Beyond T2 with three-electron density matrices: formamidine (H₂NCHNH) with its H1–N1–C–N2 dihedral at 90°, (6e, 6o)

The model geometry is C1, with these bond lengths in Å: C–N1 1.36; C–N2 1.26; N1–H1 1.01; N1–H2 1.00; C–H3 1.09; N2–H4 1.02. Angles: N2–C–N1 128°, H3–C–N1 114°, H1–N1–C 119°, H2–N1–C 121°, H4–N2–C 114°. Dihedrals: N2–C–N1–H1 −8°, H2–N1–C–N2 −172°, H4–N2–C–N1 2°, H3–C–N1–H1 174°. From there the two halves turn rigidly about C–N1, until the dihedral H1–N1–C–N2 is 90°. H is the Coulomb Hamiltonian of 6 electrons in the 6 natural orbitals of a singlet CASSCF/cc-pVDZ solution, with 9 inner orbitals kept full. This finite model is defined by its integrals in double precision, and its lower bounds say nothing about the continuum.

Orbitals (main atomic weights):
1: σ(C–N1); N1 2p 45%, C 2p 30%
2: σ(N2–H4); N2 2p 52%, H4 1s 37%
3: π(C–N2); N2 2p 56%, C 2p 43%
4: π*(C–N2); C 2p 53%, N2 2p 44%
5: σ*(N2–H4); H4 1s 56%, N2 2p 28%
6: σ*(C–N1); C 2p 32%, N1 2p 26%, C 2s 21%

The determinant Φ with occupations |222000⟩ lies at −149.0662 hartree. E is H's lowest singlet eigenvalue, in millihartree (mEh) from there, and −E will be called the correlation energy. How much of the gap that the two-electron conditions leave do the four three-electron conditions close, and which of them matter?

Energy bounds are rounded outwards (lower ones down, upper ones up). The gaps and percentages that follow come from the printed numbers.

⟨H⟩ is linear in the one- and two-electron density matrices (the moments), so its minimum under conditions that every state obeys is a lower bound, here certified in interval arithmetic. The minimizing moments are called the optimum. With annihilators a, occupations n = a†a and their total N, ⟨B†B⟩ ≥ 0 for any linear combination B of monomials aa (D), a†a† (Q) or a†a (G). For aaa (T1) or a†aa (T2), the three-electron terms cancel in ⟨B†B + BB†⟩ ≥ 0. The moments are spin-invariant, and obey the sum rules ⟨X(N − 6)⟩ = ⟨XS_z⟩ = 0 for X = 1 or a†a.

Full CI (175 singlet functions) gives a state Ψ with the leading weights |222000⟩ 0.945, |220200⟩ 0.036, |202020⟩ 0.0083, |022002⟩ 0.0054, |211110⟩ 0.0033, |121101⟩ 0.00080. Ψ proves E ≤ −71.9054 and is numerically exact, so a lower bound's gap to that is its own slack. With two-electron moments alone:
conditions | E ≥ | gap | gap over −E | seconds
DQG | −76.21 | 4.3046 | 6.0% | 0.3
DQG+T1 | −72.452 | 0.5466 | 0.76% | 0.5
DQG+T1+T2 | −71.9824 | 0.0770 | 0.11% | 2.2

T1 and T2 each ask only that a sum of two squares be positive. With three-electron moments as further unknowns, each square can be held positive alone: ⟨B†B⟩ ≥ 0 for B of type aaa (D3) and a†a†a† (Q3), which add up to T1, and a†aa (E3) and a†a†a (F3), which add up to T2. The sum rules, now also with X = a†a†aa, tie the 20 electron triples to the 15 pairs. The unknowns grow from 372 to 3,067, and the new conditions are matrices of these sizes.
operators | size
D3, Q3, spin 1/2 | 70
D3, Q3, spin 3/2 | 20
E3, F3, spin 1/2 | 216
E3, F3, spin 3/2 | 90

Each line below adds some of them to DQG+T1+T2. An eigenvalue is the least value of a condition's mean square over B with coefficients of norm 1, and the last column has those below −10⁻⁵ of the conditions left out, at the optimum found. That optimum is uncertified. Its three-electron moments do not enter ⟨H⟩ and need not be unique, so one violated inequality can sometimes be mended at no cost, even where the whole condition cannot.
added | E ≥ | gap over −E | share of the DQG+T1+T2 gap closed | seconds | eigenvalues
D3 and Q3 | −71.9818 | 0.11% | 0.8% | 32 | E3 −0.00054, F3 −0.00057
E3 | −71.9087 | 0.0046% | 96% | 38 | Q3 −0.00009, F3 −0.00010
F3 | −71.9092 | 0.0053% | 95% | 32 | D3 −0.00011, E3 −0.00012
E3 and F3 | −71.9062 | 0.0011% | 99% | 43 | –
all four | −71.9061 | 0.00097% | 99.1% | 47 | –

With D3 and Q3, the optimum violates F3, for example on orbitals 1 [σ(C–N1)], 3 [π(C–N2)] and 6 [σ*(C–N1)]. Take B₁ = a†₃↑a†₆↑a₁↓ and B₂ = a†₁↑a†₃↑a₆↓.
rounded mean of | Ψ | optimum
B₁†B₁ = n₁↓(1−n₃↑)(1−n₆↑) = n₁↓ − n₁↓n₃↑ − n₁↓n₆↑ + n₁↓n₃↑n₆↑ | 0.03831 | 0.03836
B₂†B₂ = (1−n₁↑)(1−n₃↑)n₆↓ | 0.00023 | 0.00017
B₁†B₂ = (1−n₃↑)a†₁↑a†₁↓a₆↓a₆↑ | −0.00297 | −0.00299
For B = B₁ + 10B₂, the last column gives ⟨B†B⟩ = 0.03836 + 100×0.00017 − 20×0.00299 = −0.00444, against 0.00191 in Ψ. T2 lets this pass, because the optimum's ⟨BB†⟩ is about 94, which makes up for it. Imposing this 2×2 block alone gives E ≥ −71.9815, closing 0.4% of the gap of that rung.

With E3, the optimum violates F3, for example on orbitals 1 [σ(C–N1)], 2 [σ(N2–H4)], 3 [π(C–N2)], 4 [π*(C–N2)] and 6 [σ*(C–N1)]. Take B₁ = a†₆↑a†₆↓a₂↓, B₂ = a†₄↑a†₄↓a₂↓, B₃ = a†₃↑a†₃↓a₂↓ and B₄ = a†₁↑a†₁↓a₂↓.
rounded mean of | Ψ | optimum
B₁†B₁ = n₂↓(1−n₆↑)(1−n₆↓) = n₂↓ − n₂↓n₆↑ − n₂↓n₆↓ + n₂↓n₆↑n₆↓ | 0.982567 | 0.982564
B₂†B₂ = n₂↓(1−n₄↑)(1−n₄↓) | 0.950217 | 0.950215
B₃†B₃ = n₂↓(1−n₃↑)(1−n₃↓) | 0.036454 | 0.036455
B₄†B₄ = (1−n₁↑)(1−n₁↓)n₂↓ | 0.005690 | 0.005690
B₁†B₂ = n₂↓a†₄↑a†₄↓a₆↓a₆↑ | 0.001170 | 0.001175
B₁†B₃ = n₂↓a†₃↑a†₃↓a₆↓a₆↑ | −0.003368 | −0.003380
B₁†B₄ = n₂↓a†₁↑a†₁↓a₆↓a₆↑ | −0.074407 | −0.074421
B₂†B₃ = n₂↓a†₃↑a†₃↓a₄↓a₄↑ | −0.185992 | −0.185998
B₂†B₄ = n₂↓a†₁↑a†₁↓a₄↓a₄↑ | −0.006966 | −0.006991
B₃†B₄ = n₂↓a†₁↑a†₁↓a₃↓a₃↑ | 0.001603 | 0.001584
For B = 3B₁ + 4B₂ + 19B₃ + 38B₄, the last column gives ⟨B†B⟩ = 9×0.982564 + 16×0.950215 + 361×0.036455 + 1444×0.005690 + 24×0.001175 − 114×0.003380 − 228×0.074421 − 152×0.185998 − 304×0.006991 + 1444×0.001584 = −0.011641, against 0.028445 in Ψ. T2 lets this pass, because the optimum's ⟨BB†⟩ is about 18, which makes up for it. Imposing this 4×4 block alone gains next to nothing.

With F3, the optimum violates E3, for example on orbitals 1 [σ(C–N1)], 2 [σ(N2–H4)], 3 [π(C–N2)], 5 [σ*(N2–H4)] and 6 [σ*(C–N1)]. Take B₁ = a†₃↓a₁↓a₁↑, B₂ = a†₃↓a₂↓a₂↑, B₃ = a†₃↓a₅↓a₅↑ and B₄ = a†₃↓a₆↓a₆↑.
rounded mean of | Ψ | optimum
B₁†B₁ = n₁↑n₁↓(1−n₃↓) = n₁↑n₁↓ − n₁↑n₁↓n₃↓ | 0.03834 | 0.03835
B₂†B₂ = n₂↑n₂↓(1−n₃↓) | 0.03686 | 0.03686
B₃†B₃ = (1−n₃↓)n₅↑n₅↓ | 0.00046 | 0.00046
B₄†B₄ = (1−n₃↓)n₆↑n₆↓ | 0.00025 | 0.00025
B₁†B₂ = (1−n₃↓)a†₁↑a†₁↓a₂↓a₂↑ | 0.00001 | 0.00001
B₁†B₃ = (1−n₃↓)a†₁↑a†₁↓a₅↓a₅↑ | −0.00003 | −0.00004
B₁†B₄ = (1−n₃↓)a†₁↑a†₁↓a₆↓a₆↑ | −0.00297 | −0.00296
B₂†B₃ = (1−n₃↓)a†₂↑a†₂↓a₅↓a₅↑ | −0.00399 | −0.00400
B₂†B₄ = (1−n₃↓)a†₂↑a†₂↓a₆↓a₆↑ | −0.00008 | −0.00012
B₃†B₄ = (1−n₃↓)a†₅↑a†₅↓a₆↓a₆↑ | 0.00002 | 0.00010
For B = B₁ − B₂ − 9B₃ + 10B₄, the last column gives ⟨B†B⟩ = 0.03835 + 0.03686 + 81×0.00046 + 100×0.00025 − 2×0.00001 + 18×0.00004 − 20×0.00296 − 18×0.00400 + 20×0.00012 − 180×0.00010 = −0.00863, against 0.00476 in Ψ. T2 lets this pass, because the optimum's ⟨BB†⟩ is about 169, which makes up for it. Imposing this 4×4 block alone gains next to nothing.

The optima can be compared with Ψ. In this selection, n with no arrow counts both spins.
rounded mean of | Ψ | all four | DQG+T1+T2 | DQG
n₁ | 1.987 | 1.987 | 1.987 | 1.986
n₂ | 1.978 | 1.978 | 1.978 | 1.976
n₃ | 1.922 | 1.922 | 1.922 | 1.918
n₄ | 0.078 | 0.078 | 0.078 | 0.082
n₅ | 0.021 | 0.021 | 0.021 | 0.023
n₆ | 0.013 | 0.013 | 0.013 | 0.014
a†₄↑a†₄↓a₃↓a₃↑ | −0.188 | −0.188 | −0.188 | −0.192
a†₅↑a†₅↓a₂↓a₂↑ | −0.093 | −0.093 | −0.093 | −0.098
a†₆↑a†₆↓a₁↓a₁↑ | −0.075 | −0.075 | −0.075 | −0.078

So −71.9061 ≤ E ≤ −71.9054. The three-electron conditions divide the gap by about 0.0770/0.0007 = 110, for 21 times the run time.